Driven two-mode Jaynes–Cummings model with a Kerr term: lowest level of a sector

A doublet (σz = ±1, σ₊ = σ₋† = |↑⟩⟨↓|) couples to untruncated oscillators a and b. In units of a's quantum,
H = a†a + 0.75b†b + 0.25σz + 0.05a†²a² + 0.25(abσ₊ + a†b†σ₋) + 0.5(σ₊ + σ₋).
Enclose the lowest energy E among the states that H connects to |1,0,↓⟩ (one quantum in a, none in b).

Bounds are rounded outwards (lower ones down, upper ones up). Gaps, misses and percentage errors come from the printed numbers.

abσ₊ annihilates |1,0,↓⟩, and σ₊ and a†b†σ₋ alternately generate |1,0,↓⟩, |1,0,↑⟩, |2,1,↓⟩, |2,1,↑⟩, |3,2,↓⟩, …. In this chain d(n) = ⟨n|H|n⟩ and β(n) = ⟨n−1|H|n⟩², counting sites from 0.
|j+1,j,↓⟩: d(2j) = (j+1) + 0.75j − 0.25 + 0.05j(j+1) = 0.05j² + 1.8j + 0.75, β(2j) = 0.0625j(j+1).
|j+1,j,↑⟩: d(2j+1) = (j+1) + 0.75j + 0.25 + 0.05j(j+1) = 0.05j² + 1.8j + 1.25, β(2j+1) = 0.25.
Thus d = 0.75, 1.25, 2.6, 3.1, 4.55, 5.05, 6.6, 7.1, … and β = 0, 0.25, 0.125, 0.25, 0.375, 0.25, 0.75, 0.25, ….

For any weight q > 0, a link can lower the energy by at most qψ(n)² + (β/q)ψ(n−1)², by a completed square. So H ≥ diag R, with R(n) = d(n) − q(n) − β(n+1)/q(n+1) and q(0) = 0. The weights q(2j) = 0.625(j+1) and q(2j+1) = 0.625 give, for n ≥ 1,
R(2j) = 0.05j² + 1.8j + 0.75 − 0.625(j+1) − 0.4 = 0.05j² + 1.175j − 0.275,
R(2j+1) = 0.05j² + 1.8j + 1.25 − 0.625 − 0.1(j+1) = 0.05j² + 1.7j + 0.525.
So R = 0.35, 0.525, 0.95, 2.275, 2.275, … and E ≥ R(0) = 0.35.

Now keep sites 0 to 3 exact. For the tail, q(2j) = j+1 and q(2j+1) = 2.5 give, for n ≥ 1,
R(2j) = 0.05j² + 1.8j + 0.75 − (j+1) − 0.1 = 0.05j² + 0.8j − 0.35,
R(2j+1) = 0.05j² + 1.8j + 1.25 − 2.5 − 0.0625(j+1) = 0.05j² + 1.7375j − 1.3125.
Beyond site 3, R(n) ≥ R(4) = 1.45 ≥ x = 0.422, so there the pivots of H − x, eliminated inwards by p(n) = d(n) − x − β(n+1)/p(n+1), are at least q(n). From q(4) = 3, rounding down:
p(3): 2.678 − 0.375/3 → 2.553
p(2): 2.178 − 0.25/2.553 → 2.08
p(1): 0.828 − 0.125/2.08 → 0.767
p(0): 0.328 − 0.25/0.767 → 0.002
All are positive, so E ≥ 0.422. The state ψ = (20, −13, 2) has Σψ² = 573 and Σdψ² = 300 + 211.25 + 10.4 = 521.65, and the links subtract 2(260√0.25 + 26√0.125) ≥ 278.38, so ⟨H⟩ ≤ (521.65 − 278.38)/573 ≤ 0.425.

The coupling lowers the level by S = d(0) − E ≈ 0.326. Each row is a separate certificate, whose pivots keep more digits than the worked ones.
last site kept | lower (pivots) | upper (chain cut there) | gap/S | time
1 | 0.422 | 0.441 | 0.058 | 3 ms
2 | 0.42367 | 0.42450 | 0.0025 | 3 ms
3 | 0.423696 | 0.423736 | 1.2e-4 | 4 ms
4 | 0.42370706 | 0.42370779 | 2.2e-6 | 3 ms
5 | 0.423707381 | 0.423707398 | 5.2e-8 | 3 ms

The bound 0.35 misses by 23% of S, of which 78% is ⟨R⟩ − R(0) and 22% the dropped squares. Uncertified, ⟨a†a⟩ ≈ 1.01, ⟨b†b⟩ ≈ 0.00889 and ⟨σz⟩ ≈ −0.407.

Second-order perturbation theory about site 0 gives 0.75 − 0.25/0.5 ≈ 0.250, which is too low by 53% of S. Fourth order adds (0.25/0.5²)(0.25/0.5 − 0.125/1.85) ≈ 0.432, and the sum, 0.682, is too high by 79% of S.

With the couplings scaled by λ, new round weights, and the miss and S taken from each row's upper bound:
λ | bound from the least R | E | its miss/S
0.25 | 0.71875 | [0.72026, 0.72027] | 5.1%
0.5 | 0.6250 | [0.6440, 0.6441] | 18%
1.5 | 0.1250 | [0.1640, 0.1641] | 6.7%
2 | −0.250 | [−0.116, −0.115] | 16%
3 | −0.875 | [−0.718, −0.717] | 11%